Ising triangular-lattice fragment of six spins with a staggered mode

With Pauli matrices X, Y, Z, and no cut-off on the quanta, whose energy is the unit,
H = h + a†a + gV(a + a†), g = 0.3,
h = X₁ + X₂ + X₃ + X₄ + X₅ + X₆ + 0.25(Z₁Z₂ + Z₁Z₆ + Z₂Z₃ + Z₂Z₅ + Z₂Z₆ + Z₃Z₄ + Z₃Z₅ + Z₄Z₅ + Z₅Z₆),
V = Z₁ − Z₂ + Z₃ − Z₄ + Z₅ − Z₆.
Enclose the lowest energy E.

Bounds are rounded outwards (lower ones down, upper ones up). Gaps come from the printed numbers.

h has the lowest level −6.122. With |A|² = A†A, dropping |a + gV|² leaves h − 0.09V² ≥ −7.102, where
V² = 6 − 2(Z₁Z₂ − Z₁Z₃ + Z₁Z₄ − Z₁Z₅ + Z₁Z₆ + Z₂Z₃ − Z₂Z₄ + Z₂Z₅ − Z₂Z₆ + Z₃Z₄ − Z₃Z₅ + Z₃Z₆ + Z₄Z₅ − Z₄Z₆ + Z₅Z₆).
The bound ignores the commutators
C = [h, V] = −2i(Y₁ − Y₂ + Y₃ − Y₄ + Y₅ − Y₆),
D = [V, C] = −4(X₁ + X₂ + X₃ + X₄ + X₅ + X₆),
C†C = 24 − 8(Y₁Y₂ − Y₁Y₃ + Y₁Y₄ − Y₁Y₅ + Y₁Y₆ + Y₂Y₃ − Y₂Y₄ + Y₂Y₅ − Y₂Y₆ + Y₃Y₄ − Y₃Y₅ + Y₃Y₆ + Y₄Y₅ − Y₄Y₆ + Y₅Y₆).

Eigenstates have ⟨[H, Va]⟩ = ⟨(C − V)a − gV²⟩ = 0. Adding cg times this and its adjoint turns the square into |a + g(1 − c)V − gcC|², and leaves h − g²[(1 + c²)V² − c(1 − c)D + c²C†C]. Its lowest level, a lower bound on E for any c, is at least −6.960 at c = 0.1, −6.921 at 0.15, −6.904 at 0.2, −6.910 at 0.25 and −6.941 at 0.3 (near the best of eleven values tried, 10 ms in all). For c = 0.2 the operator is
h − 0.0936V² + 0.0144D − 0.0036C†C = −0.648 + 0.9424(X₁ + X₂ + X₃ + X₄ + X₅ + X₆) + 0.0288(Y₁Y₂ − Y₁Y₃ + Y₁Y₄ − Y₁Y₅ + Y₁Y₆ + Y₂Y₃ − Y₂Y₄ + Y₂Y₅ − Y₂Y₆ + Y₃Y₄ − Y₃Y₅ + Y₃Y₆ + Y₄Y₅ − Y₄Y₆ + Y₅Y₆) + 0.4372(Z₁Z₂ + Z₁Z₆ + Z₂Z₃ + Z₂Z₅ + Z₃Z₄ + Z₄Z₅ + Z₅Z₆) − 0.1872(Z₁Z₃ − Z₁Z₄ + Z₁Z₅ + Z₂Z₄ − Z₃Z₆ + Z₄Z₆) + 0.0628(Z₂Z₆ + Z₃Z₅).

The adiabatic bound works with the coordinate q = (a + a†)/2 instead. The zero-point energy of an oscillator of frequency κ gives a†a ≥ (1 − κ²)q² − (1 − κ)/2, and what is left can be minimized at each q. The lowest level of h + 0.6qV is concave in q, so it lies above its chords, and its slope is at most 3.6 in size. At q = 0, ±0.4, …, ±2.4 it is at least −6.122, −6.373, −7.035, −7.955, −9.029, −10.198, −11.43. With κ = 0.15 the worst piece is −4.733 − 2.685q + 0.9775q² − 0.425, at q ≈ 1.373, so E ≥ −7.002. A finer and wider grid gives −6.987 at κ = 0.15, and a coherent state at q = 1.3 gives E ≤ −6.521.

Ritz gives −6.377 with 1 quantum, −6.499 with 2, −6.625 with 4 and −6.67322 with 8. From below, E ≥ x if every 64×64 pivot Fₙ = h + n − x − (n + 1)g²VFₙ₊₁⁻¹V is positive, where a completed square shows Fₙ ≥ n/2 for large n. With that and Ritz at 25 quanta, E is in [−6.6741303, −6.6741302] (0.1 s). Relative to the shift from h's level (≈ 0.552) the gaps are 78% (square), 42% (commutator) and 57% (adiabatic).

uncertified means | h | V² | D | C†C
lowest level at c = 0 | −5.64 | 16.20 | 20.52 | 8.20
at c = 0.2 | −5.47 | 18.05 | 19.53 | 8.22
Ritz state, with ⟨a†a⟩ ≈ 1.1 | −5.19 | 18.17 | 18.42 | 20.15

As g varies, with the lower bounds on the left:
g | square | commutator (c) | adiabatic (κ) | E | coherent state
0.075 | −6.164 | −6.148 (0.25) | −6.151 (0.95) | [−6.138, −6.137] | −6.121
0.15 | −6.300 | −6.236 (0.25) | −6.247 (0.75) | [−6.193, −6.192] | −6.121
0.225 | −6.574 | −6.431 (0.25) | −6.429 (0.45) | [−6.316, −6.315] | −6.121
0.3 | −7.102 | −6.904 (0.2) | −6.987 (0.15) | [−6.675, −6.674] | −6.521
0.45 | −9.830 | −9.739 (0.1) | −10.088 (0.05) | [−9.622, −9.621] | −9.595
0.6 | −14.965 | −14.916 (0.05) | −15.344 (0) | [−14.854, −14.853] | −14.843